Choosing N-representability conditions beyond P, Q and G: 8 electrons in 8 orbitals of azete with its C4–H7 bond stretched to 1.80 Å

Azete (C₃H₃N, SMILES C1=CN=C1, with its heavy atoms numbered from the left), with its C4–H7 bond stretched from 1.08 to 1.80 Å. Bond lengths in Å: N–C4 1.27; C1–C4 1.53; C2–H6 1.07. We keep 8 electrons in 8 localized RHF/cc-pVDZ orbitals, and freeze the other 20. Filled in the mean field: 1 = σ(C1–C4), 2 = σ(C2–H6), 3 = π(N–C4), 4 = σ(C4–H7). Empty: 5 = σ*(C4–H7), 6 = π*(N–C4), 7 = σ*(C1–C4), 8 = σ*(C2–H6).

H = Σ h_pq E_pq + ½ Σ (pq|rs)(E_pq E_rs − δ_qr E_ps), where E_pq = a_p†a_q + b_p†b_q, and a and b annihilate up and down electrons. Our bounds are for this finite model, defined by these rounded integrals, with h_pq = h_qp, (pq|rs) = (qp|rs) = (rs|pq) and all others zero. Repulsion integrals under 15 were replaced by their mean field. All energies are in millihartree.
h11 = −3296, h22 = −2686, h33 = −2779, h44 = −2610, h55 = −2334, h66 = −2585, h77 = −2381, h88 = −1743, h12 = 46, h14 = −94, h15 = 71, h17 = 249, h18 = 8, h24 = −3, h25 = −2, h28 = −197, h36 = 206, h45 = −471, h47 = 45, h48 = −31, h57 = 40, h58 = −44, h78 = 49
(11|11) = 688, (11|22) = 228, (11|33) = 363, (11|44) = 342, (11|55) = 356, (11|66) = 425, (11|77) = 625, (11|88) = 231, (22|22) = 711, (22|33) = 231, (22|44) = 148, (22|55) = 160, (22|66) = 218, (22|77) = 235, (22|88) = 655, (33|33) = 522, (33|44) = 307, (33|55) = 325, (33|66) = 504, (33|77) = 363, (33|88) = 230, (44|44) = 517, (44|55) = 505, (44|66) = 362, (44|77) = 340, (44|88) = 149, (55|55) = 532, (55|66) = 378, (55|77) = 356, (55|88) = 161, (66|66) = 539, (66|77) = 420, (66|88) = 219, (77|77) = 623, (77|88) = 237, (88|88) = 660
(14|14) = 16, (15|15) = 23, (16|16) = 29, (17|17) = 149, (28|28) = 153, (36|36) = 150, (45|45) = 159, (46|46) = 24, (47|47) = 20, (56|56) = 19, (57|57) = 21, (67|67) = 21
(11|12) = −23, (11|15) = −44, (11|17) = −18, (11|18) = 32, (11|28) = 36, (11|36) = −94, (11|45) = 109, (11|47) = −45, (22|12) = 19, (22|15) = −18, (22|17) = 21, (22|18) = −20, (22|25) = −28, (22|28) = 21, (22|36) = 26, (22|45) = 27, (22|48) = 15, (33|15) = −16, (33|17) = −63, (33|28) = 34, (33|36) = 55, (33|45) = 89, (33|57) = 33, (44|14) = 22, (44|15) = 33, (44|17) = −74, (44|25) = 15, (44|28) = 17, (44|36) = −80, (44|45) = 23, (44|47) = 17, (55|14) = 15, (55|15) = 27, (55|17) = −81, (55|25) = 16, (55|28) = 20, (55|36) = −75, (55|47) = 19, (55|57) = 15, (66|14) = 22, (66|17) = −92, (66|28) = 32, (66|45) = 117, (66|57) = 31, (77|12) = −21, (77|15) = −40, (77|18) = 27, (77|28) = 38, (77|36) = −87, (77|45) = 112, (77|47) = −36, (88|12) = 16, (88|15) = −18, (88|17) = 20, (88|18) = −21, (88|25) = −25, (88|36) = 24, (88|45) = 27, (88|48) = 16
(13|16) = −19, (13|67) = 15, (14|17) = −27, (14|45) = 25, (16|37) = 15, (16|46) = 17, (16|67) = −23, (17|36) = 39, (17|45) = −39, (17|57) = −22, (34|46) = −15, (36|45) = −40, (45|57) = 22, (46|56) = 20

How cheaply can we bound the energy E of the lowest singlet to within 1? The variational 2-RDM (two-electron reduced density matrix) lower bound, or bootstrap, is a semidefinite program. Its unknowns are the one- and two-body moments (expectation values), and it minimizes ⟨H⟩ under conditions that the true state meets. The moments that it finds, the minimizer, need not be those of any state. They can be taken real, and averaged over spin rotations and the changes of orbitals' signs that leave H unchanged. We start with the sum rules ⟨N⟩ = 8, ⟨E_pq N⟩ = 8⟨E_pq⟩ and ⟨S²⟩ = 0, and with ⟨O†O⟩ ≥ 0 for every O that removes two electrons (the P condition), adds two (Q) or moves one (G). At each step we try further conditions, going on to larger ones, up to a limit, if none gains much. We shortlist them by their results, and from that list keep the cheapest that meets the target, or else the cheapest that gains at least two thirds as much as the best.

For orbital 1, say, α1 = a1†a1, β1 = b1†b1, α1′ = 1 − α1, n1 = E11, m1 = 2 − n1, S1 is its spin, and z1, s1 and d1 project on zero, single and double occupation. A configuration lists the number of electrons in each orbital. The upper bound comes from a truncated configuration-interaction (CI) trial state, here multireference CISD (up to two electrons moved from 22220000, 22202000 or 22020200), at −13958.48. Its main configurations, with their weights rounded down, are 22220000 90.0%, 22202000 3.9%, 22020200 3.5%, 02220020 0.60%, 20220002 0.59%, 22111100 0.19%. We build several such states with the help of full CI, which is affordable here, and pick one with a small error. Full CI also guides the search, by showing how much is left to gain. Numbers are computed in floating point unless they are called proved. Proved bounds are rounded outwards. Unproved energies and gains can be off by 1 in their last digit, as we round them so that they add up. Working uses the printed numbers, an expectation value given without working uses the unrounded moments, and a 0 may be a small number rounded.

Step 1. P, Q and G give −13966.69, which leaves a gap of 8.21. We show a few of the moments, rounded, in units of 10⁻⁴. We mostly pick ones that differ a lot from the trial state's, or that a test below depends on.
moment | meaning | trial state | minimizer
m1m4 | holes in σ(C1–C4) times holes in σ(C4–H7) | 31 | 219
m1n6 | holes in σ(C1–C4) times electrons in π*(N–C4) | 50 | 221
m1n7 | holes in σ(C1–C4) times electrons in σ*(C1–C4) | 298 | 430
m2n8 | holes in σ(C2–H6) times electrons in σ*(C2–H6) | 260 | 276
m4n6 | holes in σ(C4–H7) times electrons in π*(N–C4) | 110 | 335
n6n8 | electrons in π*(N–C4) times electrons in σ*(C2–H6) | 9 | 65
E71² | a pair from σ(C1–C4) to σ*(C1–C4) | −1607 | −1890
Against the trial state, the minimizer changes the terms of H that move no electrons by +11.7. Among the others, it saves most on moving a pair from σ(C1–C4) to σ*(C1–C4) (−4.2), then two electrons from π(N–C4) and σ(C4–H7) to σ*(C4–H7) and π*(N–C4) (−3.8), then a pair from π(N–C4) to π*(N–C4) (−2.1).
With K = n5 + n6 + n7 + n8 electrons excited, ⟨K(K − 1)⟩/⟨K⟩ would be 1 for double excitations alone. It is 1.12 in the trial state and 1.79 in the minimizer, whose excitations come in larger bunches.

Erdahl's T1 condition is ⟨O†O + OO†⟩ ≥ 0 for any sum O of products of three annihilators. The three-body terms cancel. T2 is like T1, but for products of a creator followed by two annihilators. The negative eigenvalues of the whole T1 matrix, over spin orbitals, add up to −2758 in those units, with most weight on products of the orbitals 456 (10%), 167 (7%), 137 (5%) and 346 (5%). Those of T2 add up to −12882, led by 3†45 (4%), 6†36 (3%), 3†17 (3%) and 5†36 (2%).

To find the numbered tests, we scan thousands of simple inequalities at the minimizer, and pick a few that it breaks, favouring short ones with a large estimated gain.

(1) An odd number of electrons in σ(C2–H6), π*(N–C4) and σ*(C2–H6) leaves a net spin. With Y = m2 + n6 − n8 − 1 and T = S2 − S6 + S8, Y + 2Tz is odd, so its square is at least 1, and averaging over rotations gives 3Y² + 4T² ≥ 3.
⟨Y²⟩ = ⟨1 − m2 − n6 + 3 n8 + 2 z2 + 2 d6 + 2 d8 + 2 m2n6 − 2 m2n8 − 2 n6n8⟩ = 10000 − 140 − 947 + 3(140) + 2(69) + 2(462) + 2(69) + 2(14) − 2(276) − 2(65) = 9879
⟨T²⟩ = ⟨¾ s2 + ¾ s6 + ¾ s8 − 2 S2·S6 + 2 S2·S8 − 2 S6·S8⟩ = ¾(1) + ¾(23) + ¾(2) − 2(1) + 2(0) − 2(0) = 17.5
⟨3Y² + 4T² − 3⟩ = 3(9879) + 4(17.5) − 30000 = −293, which is impossible. The trial state gives 15.7.

(2) This tests the amplitude for moving two electrons from σ(C1–C4) and π*(N–C4) to π(N–C4) and σ*(C1–C4) with the T1 operators u = a1b6a7, v = a1a6b7 and w = a3a7b7, writing (u,v) for ⟨u†v + vu†⟩.
(u,u) = ⟨α1β6α7 + α1′β6′α7′⟩ = ⟨½ m1 − ¼ m1n6 − ¼ m1n7 + ¼ n6n7 − ⅓ S1·S6 + ⅓ S1·S7 − ⅓ S6·S7⟩ = ½(244) − ¼(221) − ¼(430) + ¼(140) − ⅓(5) + ⅓(−7) − ⅓(−7) ≈ −7.4, which is already impossible
(v,v) = ⟨α1α6β7 + α1′α6′β7′⟩ = ⟨½ m1 − ¼ m1n6 − ¼ m1n7 + ¼ n6n7 + ⅓ S1·S6 − ⅓ S1·S7 − ⅓ S6·S7⟩ = ½(244) − ¼(221) − ¼(430) + ¼(140) + ⅓(5) − ⅓(−7) − ⅓(−7) ≈ 0.6
(w,w) = ⟨α3α7β7 + α3′α7′β7′⟩ = ⟨½ m3 + d7 − ½ m3n7⟩ = ½(924) + 105 − ½(113) = 510.5
(u,v) = ⟨−a6†b7†b6a7⟩ = ⟨⅔ S6·S7⟩ = ⅔(−7) ≈ −4.7
(u,w) = ⟨−a3†b7†b6a1⟩ = ⟨−⅓ E31E76 − ⅙ E71E36⟩ = −⅓(−364) − ⅙(204) ≈ 87
(v,w) = ⟨a3†a7†a6a1⟩ = ⟨⅙ E31E76 − ⅙ E71E36⟩ = ⅙(−364) − ⅙(204) ≈ −95
For O = 3u − 2v − w, (O,O) = 9(−7.4) + 4(0.6) + 510.5 − 12(−4.7) − 6(87) + 4(−95) ≈ −399, which is impossible. The trial state gives 145.

T2′ extends T2 by letting each of its two squares add its own single annihilators, on any of the same orbitals, to O. Braces limit O to some orbitals. Three sets in braces give the orbitals for each of O's three factors. We can ask that a few orbitals have a positive reduced density matrix, with only the electron numbers and spins that the other orbitals can complete. Its higher moments are new unknowns, shared with any other condition on those orbitals.
A condition's cost is its number of Lagrange multipliers: one for an equation or inequality, and r(r + 1)/2 for each spin block with r rows, which makes 6304 for P, Q and G. Its least eigenvalue is that of its matrix at the current minimizer, in the moments' units, with a row for each distinct product of operators. Its gain is the rise in the bound when we add it and solve again. A density matrix has a row for each allowed state. Higher moments are chosen to make the least eigenvalue as large as possible, even where kept conditions share them.
To search for good orbitals for a type of condition, we estimate the gains of many choices, solve with up to three of the most promising, and list the best. Other candidates may just take the orbitals of a numbered test. In all we solve with 12 conditions, and list 8.
condition | cost | least eigenvalue | gain
(1) alone | 1 | – | 0.06
(2) with any coefficients | 6 | −30 | 0.40
T1 on {7}{1,3}{6,7} | 24 | −30 | 0.40
density matrices of {1,3,4}, {1,4,5} and {1,4,6} | 315 | −5.9 | 1.12
T2′ on {1,4,5} | 606 | −40 | 0.56
density matrix of {1,3,4,6} | 945 | −1.9 | 2.50
T2′ on {1,3,4}†{3,4}{1,5,6} | 1252 | −54 | 1.40
T1 on {5,6,7}{1,3,4,6}{4,5,6,7} | 1312 | −73 | 3.18
We keep the density matrix of {1,3,4,6}, and the gap falls to 5.71.

Step 2.
moment | meaning | trial state | minimizer
m1m3 | holes in σ(C1–C4) times holes in π(N–C4) | 35 | 147
m3n8 | holes in π(N–C4) times electrons in σ*(C2–H6) | 9 | 57
m4n8 | holes in σ(C4–H7) times electrons in σ*(C2–H6) | 13 | 166
n5n8 | electrons in σ*(C4–H7) times electrons in σ*(C2–H6) | 12 | 159
E71² | a pair from σ(C1–C4) to σ*(C1–C4) | −1607 | −1811
⟨K(K − 1)⟩/⟨K⟩ is 1.63, against 1.12 in the trial state.

The negative eigenvalues of T1 add up to −2033, led by 456 (8%), 167 (6%), 238 (6%) and 356 (5%). Those of T2 add up to −9374, led by 3†45 (2%), 6†36 (2%), 4†17 (2%) and 3†17 (2%).

(3) An odd number of electrons in σ(C2–H6), π(N–C4) and σ*(C2–H6) leaves a net spin. With Y = m2 + m3 − n8 − 1 and T = S2 + S3 + S8, Y + 2Tz is odd, so 3Y² + 4T² ≥ 3.
⟨Y²⟩ = ⟨1 − m2 − m3 + 3 n8 + 2 z2 + 2 z3 + 2 d8 + 2 m2m3 − 2 m2n8 − 2 m3n8⟩ = 10000 − 141 − 890 + 3(140) + 2(69) + 2(421) + 2(69) + 2(6) − 2(275) − 2(57) = 9855
⟨T²⟩ = ⟨¾ s2 + ¾ s3 + ¾ s8 + 2 S2·S3 + 2 S2·S8 + 2 S3·S8⟩ = ¾(2) + ¾(48) + ¾(2) + 2(−1) + 2(0) + 2(−1) = 35
⟨3Y² + 4T² − 3⟩ = 3(9855) + 4(35) − 30000 = −295, which is impossible. The trial state gives 15.4.

(4) This tests the amplitude for moving two electrons from σ(C1–C4) and π*(N–C4) to π(N–C4) and σ*(C1–C4) with the T2 operators u = E31a7, v = E67a7 and w = E13a7.
(u,u) = ⟨m1 − ½ m1m3 − ½ m1n7 + ½ m3n7 − 2 S1·S3⟩ = 223 − ½(147) − ½(392) + ½(116) − 2(−9) = 29.5
(v,v) = ⟨½ n6 + d7 − ½ n6n7⟩ = ½(916) + 95 − ½(113) = 496.5
(w,w) = ⟨m3 − ½ m1m3 + ½ m1n7 − ½ m3n7 − 2 S1·S3⟩ = 890 − ½(147) + ½(392) − ½(116) − 2(−9) = 972.5
(u,v) = ⟨½ E31E76⟩ = ½(−361) = −180.5
(u,w) = ⟨E31²⟩ = 76
(v,w) = ⟨½ E13E76⟩ = ½(−29) = −14.5
For O = 13u + 5v − w, (O,O) = 169(29.5) + 25(496.5) + 972.5 + 130(−180.5) − 26(76) − 10(−14.5) = −6925.5, which is impossible. The trial state gives 4847. Mixing in 6925.5/11772.5 ≈ 59% of the trial state would repair it, so alone it can close at most that much of the gap.

Occupation probabilities are only the diagonal of a density matrix: each pattern of up and down electrons on the orbitals gets a nonnegative probability.
We solve with 16 conditions, and list 11.
condition | cost | least eigenvalue | gain
(3) alone | 1 | – | 0.08
(4) alone | 1 | – | 0.14
(4) with any coefficients | 6 | −36 | 0.15
(3) for every choice of orbitals | 56 | – | 0.13
occupation probabilities of {1,3,6,7} | 136 | −0.12 | 0.05
T1 on {3,6}{1,5,7}{1,5,7} | 192 | −32 | 1.31
T2′ on {1,7}†{1,3,6}{1,3,6} | 372 | −30 | 0.37
density matrices of {1,4,5}, {1,4,7}, {1,5,7} and {4,5,7} | 420 | −2.5 | 1.02
T2′ on {4,5,7} | 606 | −25 | 0.32
density matrix of {1,4,5,7} | 945 | −0.95 | 1.72
T1 on {5,6,7}{1,3,4,6}{4,5,6,7} | 1312 | −49 | 1.74
We keep T1 on {3,6}{1,5,7}{1,5,7}, and the gap falls to 4.40.

Step 3.
moment | meaning | trial state | minimizer
m3n8 | holes in π(N–C4) times electrons in σ*(C2–H6) | 9 | 89
m4n8 | holes in σ(C4–H7) times electrons in σ*(C2–H6) | 13 | 173
n5n8 | electrons in σ*(C4–H7) times electrons in σ*(C2–H6) | 12 | 171
n6n8 | electrons in π*(N–C4) times electrons in σ*(C2–H6) | 9 | 99
E63E54 | electrons from π(N–C4) to π*(N–C4) and from σ(C4–H7) to σ*(C4–H7) | 864 | 1174
⟨K(K − 1)⟩/⟨K⟩ is 1.59, against 1.12 in the trial state.

The negative eigenvalues of T1 add up to −1886, led by 456 (9%), 238 (9%), 356 (5%) and 346 (4%). Those of T2 add up to −8191, led by 3†45 (3%), 6†28 (2%), 6†36 (2%) and 5†45 (2%).

(5) This tests a diagonal element of T1 on σ(C2–H6), π(N–C4) and σ*(C2–H6), with u = a2a3b8.
(u,u) = ⟨α2α3β8 + α2′α3′β8′⟩ = ⟨½ n8 + ¼ m2m3 − ¼ m2n8 − ¼ m3n8 + ⅓ S2·S3 − ⅓ S2·S8 − ⅓ S3·S8⟩ = ½(142) + ¼(24) − ¼(277) − ¼(89) + ⅓(−3) − ⅓(0) − ⅓(0) = −15.5, which is impossible. The trial state gives 0.6.

(6) This tests the spins and occupations of σ(C2–H6), π*(N–C4) and σ*(C2–H6) with the T2 operators u = E68a2 and v = E62a8.
(u,u) = ⟨n8 + ½ m2n6 − ½ m2n8 − ½ n6n8 − 2 S6·S8⟩ = 142 + ½(42) − ½(277) − ½(99) − 2(1) = −27, which is already impossible
(v,v) = ⟨n8 + ½ m2n6 − ½ m2n8 − ½ n6n8 − 2 S2·S6⟩ = 142 + ½(42) − ½(277) − ½(99) − 2(1) = −27, which is already impossible
(u,v) = ⟨−½ n8 − ¼ m2n6 + ¼ m2n8 + ¼ n6n8 + S2·S6 − S2·S8 + S6·S8⟩ = −½(142) − ¼(42) + ¼(277) + ¼(99) + 1 − 0 + 1 = 14.5
For O = 2u − v, (O,O) = 4(−27) + (−27) − 4(14.5) = −193, which is impossible. The trial state gives 9.4.

We solve with 15 conditions, and list 10.
condition | cost | least eigenvalue | gain
(6) alone | 1 | – | 0.07
(5) alone | 1 | – | 0.09
(6) with any coefficients | 3 | −42 | 0.09
density matrix of {4,5,7} | 105 | −2.1 | 0.25
occupation probabilities of {1,4,5,6} | 136 | −0.08 | 0.01
(5) for every choice of orbitals | 168 | – | 0.12
density matrices of {1,4,5}, {1,4,7} and {4,5,7} | 315 | −2.1 | 0.65
T2′ on {3,4,6}†{6}{3,4,5} | 396 | −31 | 0.11
T2′ on {4,5,7} | 606 | −24 | 0.18
T1 on {1,4}{4,5,6,7}{1,3,5,6,7} | 1264 | −37 | 1.09
We keep T1 on {1,4}{4,5,6,7}{1,3,5,6,7}, and the gap falls to 3.31.

Step 4.
moment | meaning | trial state | minimizer
m1n8 | holes in σ(C1–C4) times electrons in σ*(C2–H6) | 0 | 118
m4n8 | holes in σ(C4–H7) times electrons in σ*(C2–H6) | 13 | 201
n5n8 | electrons in σ*(C4–H7) times electrons in σ*(C2–H6) | 12 | 190
E52m4 | an electron from σ(C2–H6) to σ*(C4–H7), times holes in σ(C4–H7) | 1 | 38
E63E54 | electrons from π(N–C4) to π*(N–C4) and from σ(C4–H7) to σ*(C4–H7) | 864 | 1094
Against the trial state, the minimizer changes the terms of H that move no electrons by +7.4. Among the others, it saves most on moving two electrons from π(N–C4) and σ(C4–H7) to σ*(C4–H7) and π*(N–C4) (−1.8), then a pair from σ(C1–C4) to σ*(C1–C4) (−1.3), then a pair from σ(C2–H6) to σ*(C2–H6) (−1.0).
⟨K(K − 1)⟩/⟨K⟩ is 1.49, against 1.12 in the trial state.

The negative eigenvalues of T1 add up to −1182, led by 248 (6%), 458 (5%), 245 (5%) and 356 (5%). Those of T2 add up to −5970, led by 5†48 (3%), 4†25 (2%), 5†45 (2%) and 2†45 (2%).

(7) This tests the amplitude for moving an electron from σ(C2–H6) to σ*(C4–H7) with the T2′ operators u = E52a8, v = E72a8, w = n5a8 and x = m4a8.
(u,u) = ⟨n8 + ½ m2n5 − ½ m2n8 − ½ n5n8 − 2 S2·S5⟩ = 143 + ½(175) − ½(278) − ½(190) − 2(−1) = −1.5, which is already impossible
(v,v) = ⟨n8 + ½ m2n7 − ½ m2n8 − ½ n7n8 − 2 S2·S7⟩ = 143 + ½(98) − ½(278) − ½(102) − 2(2) = −2, which is already impossible
(w,w) = ⟨n5 + 2 d5⟩ = 948 + 2(445) = 1838
(x,x) = ⟨m4 + 2 z4⟩ = 950 + 2(449) = 1848
(u,v) = ⟨−½ E75n8 + E72E25⟩ = −½(37) + (−1) = −19.5
(u,w) = ⟨E52n5 + ½ E52n8⟩ = −16 + ½(0) = −16
(u,x) = ⟨E52m4⟩ = 38
(v,w) = ⟨E72n5⟩ = 12
(v,x) = ⟨E72m4⟩ = 7
(w,x) = ⟨m4n5⟩ = 1814
For O = 2u + v + w − x, (O,O) = 4(−1.5) + (−2) + 1838 + 1848 + 4(−19.5) + 4(−16) − 4(38) + 2(12) − 2(7) − 2(1814) = −234, which is impossible. The trial state gives 38.

(8) This tests the amplitude for moving an electron from σ(C1–C4) to σ(C4–H7) with the T1 operators u = a1a2a8 and v = a2a4a8.
(u,u) = ⟨α1α2α8 + α1′α2′α8′⟩ = ⟨½ n8 + ¼ m1m2 − ¼ m1n8 − ¼ m2n8 + ⅓ S1·S2 + ⅓ S1·S8 + ⅓ S2·S8⟩ = ½(143) + ¼(112) − ¼(118) − ¼(278) + ⅓(−2) + ⅓(0) + ⅓(0) ≈ −0.2, which is already impossible
(v,v) = ⟨α2α4α8 + α2′α4′α8′⟩ = ⟨½ n8 + ¼ m2m4 − ¼ m2n8 − ¼ m4n8 + ⅓ S2·S4 + ⅓ S2·S8 + ⅓ S4·S8⟩ = ½(143) + ¼(186) − ¼(278) − ¼(201) + ⅓(0) + ⅓(0) + ⅓(0) = −1.75, which is already impossible
(u,v) = ⟨a4†a1α2′ − a4†a1α8⟩ = ⟨⅙ E41m2 − ⅙ E41n8 + ⅙ E42E21 + ⅙ E81E48⟩ = ⅙(−20) − ⅙(−2) + ⅙(−19) + ⅙(1) = −6
For O = u + v, (O,O) = −0.2 + (−1.75) + 2(−6) = −13.95, which is impossible. The trial state gives 0.6.

Doublet or quartet limits O to that spin.
We solve with 18 conditions, and list 12.
condition | cost | least eigenvalue | gain
(8) with any coefficients | 3 | −7.4 | 0.07
(7) with any coefficients | 10 | −34 | 0.06
T1 on {2}{8}{1,4} | 13 | −7.4 | 0.07
density matrix of {1,7,8} | 105 | −0.91 | 0.10
density matrices of {1,2,8}, {1,7,8} and {2,4,5} | 315 | −2.2 | 0.21
T2′ on {4,5,7}†{8}{2,4,5} | 451 | −21 | 0.09
T1 on {2,4}{5,8}{1,2,3,4,5,8} | 606 | −19 | 0.19
T2′ on {1,7,8} | 606 | −8.6 | 0.08
T2′ on {1,4,5,7,8}†{8}{2,4,5} | 1023 | −25 | 0.20
T1 on {1,2,5}{2,4,8}{2,3,4,5} | 1299 | −19 | 0.20
T1 on {1,3,4,5,6,7} | 2695 | −21 | 0.77
quartet T2 on {1,2,4,5,7}†{1,4,5,7,8}{2,4,5,7,8} | 2850 | −34 | 0.41
We keep T1 on {1,3,4,5,6,7}, and the gap falls to 2.54.

Step 5.
moment | meaning | trial state | minimizer
m1n7 | holes in σ(C1–C4) times electrons in σ*(C1–C4) | 298 | 335
m2m4 | holes in σ(C2–H6) times holes in σ(C4–H7) | 10 | 190
m4n8 | holes in σ(C4–H7) times electrons in σ*(C2–H6) | 13 | 197
E81m1 | an electron from σ(C1–C4) to σ*(C2–H6), times holes in σ(C1–C4) | 0 | 27
E63E54 | electrons from π(N–C4) to π*(N–C4) and from σ(C4–H7) to σ*(C4–H7) | 864 | 1018
⟨K(K − 1)⟩/⟨K⟩ is 1.43, against 1.12 in the trial state.

The negative eigenvalues of T1 add up to −1047, led by 248 (7%), 245 (6%), 458 (6%) and 356 (5%). Those of T2 add up to −5007, led by 5†48 (4%), 4†25 (3%), 5†45 (2%) and 2†45 (2%).

(9) This tests the amplitude for moving an electron from σ(C1–C4) to σ*(C2–H6) with the T1 operators u = a1b1a7, v = a1a7b8 and w = b1a7a8.
(u,u) = ⟨α1β1α7 + α1′β1′α7′⟩ = ⟨½ n7 + z1 − ½ m1n7⟩ = 13
(v,v) = ⟨α1α7β8 + α1′α7′β8′⟩ = ⟨½ m1 − ¼ m1n7 − ¼ m1n8 + ¼ n7n8 + ⅓ S1·S7 − ⅓ S1·S8 − ⅓ S7·S8⟩ = 13
(w,w) = ⟨β1α7α8 + β1′α7′α8′⟩ = ⟨½ m1 − ¼ m1n7 − ¼ m1n8 + ¼ n7n8 − ⅓ S1·S7 − ⅓ S1·S8 + ⅓ S7·S8⟩ = 21
(u,v) = ⟨b8†b1α1′ − b8†b1α7⟩ = ⟨½ E81m1 − ⅓ E81n7 − ⅙ E71E87⟩ = 17
(u,w) = ⟨−a8†a1β1′ + a8†a1α7⟩ = ⟨−½ E81m1 + ⅙ E81n7 − ⅙ E71E87⟩ = −16
(v,w) = ⟨−a1†b8†b1a8⟩ = ⟨⅔ S1·S8⟩ = −1
For O = 3u − 2v + w, (O,O) = 9(13) + 4(13) + 21 − 12(17) + 6(−16) − 4(−1) = −106, which is impossible. The trial state gives 148.

We solve with 16 conditions, and list 11.
condition | cost | least eigenvalue | gain
density matrix of {1,7,8} | 105 | −0.93 | 0.11
density matrix of {1,2,7,8} | 945 | −0.74 | 0.26
density matrices of {1,2,7,8} and {1,3,7,8} | 1890 | −0.74 | 0.27
T1 on {1,2,4,8}{4,5,7,8}{1,4,5,7,8} | 2163 | −36 | 0.38
T2′ on {2,4,5,8}†{2,4,5}{2,5,8} | 2380 | −33 | 0.12
T2′ on {2,4,5,8}†{2,5,8}{1,4,5,8} | 4761 | −36 | 0.18
T1 on {1,2,3,4,5,7,8} | 6958 | −36 | 0.44
T2′ on {1,2,7,8}†{1,4,5,7,8}{1,2,4,5,7,8} | 13458 | −42 | 0.44
quartet T2 on {1,3,4,5,7,8}†{1,3,4,5,6,7,8}{2,3,4,5,6,7,8} | 14196 | −30 | 0.44
all of T1 | 15792 | −40 | 0.53
T2′ on {1,2,3,4,5,7,8}†{1,2,4,5}{1,2,3,4,5,7,8} | 51366 | −81 | 0.75
We keep all of T1, and the gap falls to 2.01.

Step 6.
moment | meaning | trial state | minimizer
m1m2 | holes in σ(C1–C4) times holes in σ(C2–H6) | 0 | 77
m1n8 | holes in σ(C1–C4) times electrons in σ*(C2–H6) | 0 | 79
m2m4 | holes in σ(C2–H6) times holes in σ(C4–H7) | 10 | 80
E71² | a pair from σ(C1–C4) to σ*(C1–C4) | −1607 | −1667
E63E54 | electrons from π(N–C4) to π*(N–C4) and from σ(C4–H7) to σ*(C4–H7) | 864 | 1022
⟨K(K − 1)⟩/⟨K⟩ is 1.28, against 1.12 in the trial state.

The negative eigenvalues of T2 add up to −632, led by 6†36 (7%), 5†45 (5%), 4†45 (4%) and 3†36 (3%).

We solve with 6 conditions, and list 4.
condition | cost | least eigenvalue | gain
occupation probabilities of {1,2,5,8} | 136 | −0.01 | 0.00
density matrix of {1,4,5,7} | 945 | −0.14 | 0.14
T2′ on {1,3,4,5,6,7} | 30201 | −32 | 1.07
T2′ on {1,2,3,4,5,7,8}†{1,2,4,5}{1,2,3,4,5,7,8} | 51366 | −16 | 0.26
We keep T2′ on {1,3,4,5,6,7}, and the gap falls to 0.94.

These six additions cost 51089, and meet the target. Leaving out each addition in turn would lose 0.00, 0.00, 0.00, 0.00, 0.36 and 1.07. So T1 on {1,3,4,5,6,7}, the costliest that the target can spare, could now be dropped, which would save 2695 and leave a gap of 0.94. For comparison, P, Q and G would leave 2.08 with all of T1 at a cost of 15792, or 0.74 with all of T2′ at a cost of 164856.

For the conditions that we kept, the Lagrange multipliers write H as a constant plus terms with nonnegative expectation values (a sum-of-squares certificate, too long to print). Rounding them and the trial state, checking in exact arithmetic and rounding the result outwards proves −13959.43 ≤ E ≤ −13958.48.
Evaluating the certificate in the trial state shows where the remaining gap is, rounded so as to add up: 0.08 in P, 0.03 in Q, 0.38 in G, 0.08 in all of T1 and 0.37 in T2′ on {1,3,4,5,6,7}. The other conditions have under 0.01 each. Full CI gives −13959.05, so 0.57 of the gap is the trial state's own error.